The spinless Salpeter equation for two massless quarks in a Coulomb-plus-two-thirds-power potential

In the continuum in three dimensions (ħ = c = 1, r in GeV⁻¹), H = 2|p| + V(r), with V = −0.4/r + 0.4r^(2/3). Bound the lowest level E for ℓ = 0, 1 and 2. Gaps are relative to the kinetic energy.

Bounds are rounded outwards (lower ones down, upper ones up). Gaps and other percentages come from the printed numbers.

Two local substitutes for the root give lower bounds. One is Herbst's inequality, which in the sector ℓ is |p| ≥ C/r with C = 2Γ(ℓ/2 + 1)²/Γ(ℓ/2 + ½)². The other uses that the square root is operator monotone: for any φ(r), p² ≥ M = φ′ + (2ℓ + 2)φ/r − φ², so H ≥ V + 2√M if M ≥ 0. From above, the root lies below each tangent (p² + μ²)/(2μ), which gives a Schrödinger operator, and Ritz's method can take it exactly in momentum space. All bounds are proved in interval arithmetic. Brackets show the gap to the best bound on the other side.

For ℓ = 0, where the kinetic energy is about 0.754 (uncertified):
- With C = 2/π, V + 2C/r ≥ 1.0714, with its minimum at r ≈ 2.0, so E ≥ 1.071 (49%).
- φ = 0.5/r gives M = 0.25/r² and E ≥ 0.922 (69%), tightest at r ≈ 1.6.
- φ = 0.08/r + 0.9r/(4 + r²) gives M = 0.0736/r² + 2.556/(4 + r²) − 2.61r²/(4 + r²)² and E ≥ 1.211 (31%), tightest at r ≈ 3.1.
- The best φ solves a Klein–Gordon problem: a validated node count shows p² ≥ max(1.299 − V, 0)²/4, so E ≥ 1.299 (19%).
- The tangent μ = 0.38 adds 0.38 to the level of p²/0.38 + V, at most 1.1551, so E ≤ 1.536 (31%).
- The radial function e^(−0.45r) has ⟨V⟩ ≈ 0.6808 and ⟨p²⟩ = 0.2025, so Jensen's inequality would put its kinetic term below 0.9000. Its momentum density, ∝ p²/(p² + 0.2025)⁴, gives about 0.7639, so E ≤ 1.445 (19%).
- Polynomials of 4, 6 and 8 terms times e^(−0.6r) give E ≤ 1.44445, 1.44409 and 1.44401 (1.0 s).
So 1.299 ≤ E ≤ 1.44401, a gap of 19%. The last Ritz step gained under 0.1% of that.

For ℓ = 1, where the kinetic energy is about 0.873 (uncertified):
- With C = π/2, V + 2C/r ≥ 1.6932, with its minimum at r ≈ 4.0, so E ≥ 1.693 (29%).
- φ = 1.5/r gives M = 2.25/r² and E ≥ 1.657 (33%), tightest at r ≈ 3.9.
- φ = 2.98/r − 2.6e^(−0.5r) gives M = 0.0596/r² + 5.096e^(−0.5r)/r + 1.3e^(−0.5r) − 6.76e^(−r) and E ≥ 1.856 (10%), tightest at r ≈ 2.4 and 5.3.
- φ = 2.98/r − 2.92e^(−0.5r) − 6.3e^(−2r) gives M = 0.0596/r² + 5.7232e^(−0.5r)/r + 1.46e^(−0.5r) − 8.5264e^(−r) + 12.348e^(−2r)/r + 12.6e^(−2r) − 36.792e^(−2.5r) − 39.69e^(−4r) and E ≥ 1.886 (6.9%), tightest at r ≈ 2.6 and 5.4.
- The best φ gives E ≥ 1.908 (4.4%).
- The tangent μ = 0.44 adds 0.44 to the level of p²/0.44 + V, at most 1.5670, so E ≤ 2.007 (11%).
- The radial function r e^(−0.48r) has ⟨V⟩ ≈ 1.0798 and ⟨p²⟩ = 0.2304, so Jensen's inequality would put its kinetic term below 0.9600. Its momentum density, ∝ p⁴/(p² + 0.2304)⁶, gives about 0.8692, so E ≤ 1.949 (4.7%).
- Polynomials of 4, 6 and 8 terms times r e^(−0.5r) give E ≤ 1.94602, 1.94601 and 1.94600 (1 s).
So 1.908 ≤ E ≤ 1.94600, a gap of 4.4%. The last Ritz step gained under 0.1% of that.

For ℓ = 2, where the kinetic energy is about 0.989 (uncertified):
- With C = 8/π, V + 2C/r ≥ 2.0994, with its minimum at r ≈ 5.6, so E ≥ 2.099 (20%).
- φ = 2.5/r gives M = 6.25/r² and E ≥ 2.082 (22%), tightest at r ≈ 5.5.
- φ = 4/r − 4.39e^(−0.5r) gives M = 4/r² + 8.78e^(−0.5r)/r + 2.195e^(−0.5r) − 19.2721e^(−r) and E ≥ 2.225 (7.5%), tightest at r ≈ 2.2 and 7.3.
- φ = 4.6/r − 7.6e^(−0.5r) + 4r e^(−r) gives M = 1.84/r² + 24.32e^(−0.5r)/r + 3.8e^(−0.5r) − 66.56e^(−r) − 4r e^(−r) + 60.8r e^(−1.5r) − 16r²e^(−2r) and E ≥ 2.253 (4.7%), tightest at r ≈ 3.6 and 8.0.
- The best φ gives E ≥ 2.281 (1.8%).
- The tangent μ = 0.5 adds 0.5 to the level of p²/0.5 + V, at most 1.8480, so E ≤ 2.348 (6.8%).
- The radial function r² e^(−0.53r) has ⟨V⟩ ≈ 1.3153 and ⟨p²⟩ = 0.2809, so Jensen's inequality would put its kinetic term below 1.0600. Its momentum density, ∝ p⁶/(p² + 0.2809)⁸, gives about 0.9872, so E ≤ 2.303 (2.2%).
- Polynomials of 4, 6 and 8 terms times r² e^(−0.5r) give E ≤ 2.29919, 2.29900 and 2.29899 (1.1 s).
So 2.281 ≤ E ≤ 2.29899, a gap of 1.8%. The last Ritz step gained under 0.1% of that.

The step from ℓ = 0 to ℓ = 1 is therefore between 0.46 and 0.65 GeV.